An electron in a layer with image forces and an electric field: local-energy bounds

In effective atomic units, H = −½ d²/dz² + 0.25/z − 0.01z acts in the 1D continuum region 0 < z < 10, with ψ = 0 on both walls. The 1/z term is the repulsion from an image charge. The electric force is 0.01, towards the right wall. Bound E, the lowest level, from both sides.

Bounds, including intermediate ones, are rounded outwards (lower ones down, upper ones up). Gaps and shortfalls come from the printed numbers.

Since 0.25/z − 0.01z ≥ −0.075, and the lowest level without it is at least 0.04934, E ≥ −0.02566.

Put z = 10x and write ψ = f(x). On 0 < x < 1,
  Hf = [−x f″ + (5 − 20x²)f]/(200x).
The boundary conditions are f(0) = 0 and f(1) = 0. If f > 0 inside, E lies between the extremes of the local energy e = Hf/f (Barta). For e to stay finite, f needs f″(0) = 5f′(0) and f″(1) = 0.

For f = a₀ + a₁x + a₂x² + a₃x³ + a₄x⁴ that means a₀ = 0, 5a₁ − 2a₂ = 0, a₀ + a₁ + a₂ + a₃ + a₄ = 0 and a₂ + 3a₃ + 6a₄ = 0, so f = 6x + 15x² − 37x³ + 16x⁴ = x(1 − x)(6 + 21x − 16x²). Then e = (297 − 200x − 420x² + 320x³)/(1200 + 4200x − 3200x²), which is least at x = 1 and greatest at x = 0, so −3/2200 ≤ E ≤ 0.2475.

Degree 6 allows:
  f = x(1 − x)(2 + 7x + 7x² − 3x³ − 5x⁴) = 2x + 5x² − 10x⁴ − 2x⁵ + 5x⁶,
  f′ = 2 + 10x − 40x³ − 10x⁴ + 30x⁵,
  f″ = 10 − 120x² − 40x³ + 150x⁴,
  200x·Hf = 25x² + 80x³ − 110x⁴ − 160x⁵ + 225x⁶ + 40x⁷ − 100x⁸,
  e = (5 + 21x − x² − 33x³ + 12x⁴ + 20x⁵)/(80 + 280x + 280x² − 120x³ − 200x⁴).
Expand both polynomials in x^j(1 − x)^(5 − j):
j | numerator | denominator | ratio
0 | 5 | 80 | 0.0625
1 | 46 | 680 | 0.0676
2 | 133 | 2200 | 0.0605
3 | 140 | 3200 | 0.0438
4 | 52 | 1920 | 0.0271
5 | 24 | 320 | 0.0750
The denominators are positive, so f has no other zero and e is a weighted mean of the ratios. Rows 4 and 5, rounded outwards, prove 0.0270 ≤ E ≤ 0.0750. Subdivision sharpens that to 0.0435 ≤ E ≤ 0.0750, with e least near x = 0.68.

Degree 10 does better:
  f = x(1 − x)(6 + 21x + 24x² + 3x³ − 20x⁴ − 7x⁵ − 28x⁶ + 37x⁷ − 10x⁸) = 6x + 15x² + 3x³ − 21x⁴ − 23x⁵ + 13x⁶ − 21x⁷ + 65x⁸ − 47x⁹ + 10x¹⁰,
  f′ = 6 + 30x + 9x² − 84x³ − 115x⁴ + 78x⁵ − 147x⁶ + 520x⁷ − 423x⁸ + 100x⁹,
  f″ = 30 + 18x − 252x² − 460x³ + 390x⁴ − 882x⁵ + 3640x⁶ − 3384x⁷ + 900x⁸,
  200x·Hf = 57x² + 147x³ + 55x⁴ − 565x⁵ + 1367x⁶ − 3285x⁷ + 3449x⁸ − 715x⁹ − 1250x¹⁰ + 940x¹¹ − 200x¹²,
  e = (57 + 204x + 259x² − 306x³ + 1061x⁴ − 2224x⁵ + 1225x⁶ + 510x⁷ − 740x⁸ + 200x⁹)/(1200 + 4200x + 4800x² + 600x³ − 4000x⁴ − 1400x⁵ − 5600x⁶ + 7400x⁷ − 2000x⁸).
Expand both polynomials in x^j(1 − x)^(9 − j):
j | numerator | denominator | ratio
0 | 57 | 1200 | 0.04750
1 | 717 | 15000 | 0.04780
2 | 3943 | 81600 | 0.04832
3 | 12007 | 252600 | 0.04753
4 | 23270 | 486800 | 0.04780
5 | 29018 | 600800 | 0.04830
6 | 22096 | 464800 | 0.04754
7 | 10064 | 212800 | 0.04729
8 | 2486 | 52000 | 0.04781
9 | 246 | 5200 | 0.04731
Rows 7 and 2, rounded outwards, prove 0.04729 ≤ E ≤ 0.04833. Subdivision sharpens that to 0.04730 ≤ E ≤ 0.04790, with e least at x = 1.

The next level is Δ ≈ 0.174 higher. Polynomials fitted to flatten e about a numerical solution's energy, checked exactly, give:
degree | lower | upper | gap/Δ | seconds
6 | 0.037 | 0.064 | 0.16 | 0.007
8 | 0.04752 | 0.04793 | 0.0024 | 0.01
10 | 0.047702 | 0.047748 | 2.6e-4 | 0.01
12 | 0.0477248 | 0.0477266 | 1.0e-5 | 0.02
15 | 0.0477256682 | 0.0477256727 | 2.6e-8 | 0.03

At E ≈ 0.04773 the eigenfunction's series begins x + 2.5x² + 0.492x³ − 3.45x⁴ − 3.60x⁵, and f/6 begins x + 2.5x² + 0.5x³ − 3.5x⁴ − 3.83x⁵. The printed f of degree 10 has ⟨z⟩ ≈ 5.886, against 5.888 for the eigenfunction (both uncertified). Its bounds are 0.0034 Δ apart, while its mean energy is only 4.0e-7 Δ above E (from unrounded values). The comparison bound falls short of the best upper bound by 0.42 Δ (potential's minimum).

Local-energy bounds on the same level with ∂ψ/∂z = −σψ at z = 10:
σ | lower | upper
0 | −0.02718 | −0.02717
0.1 | −0.01351 | −0.01350
1 | 0.02823 | 0.02824
∞ (ψ = 0) | 0.04772 | 0.04773
The level crosses zero between σ = 0.1 and 1.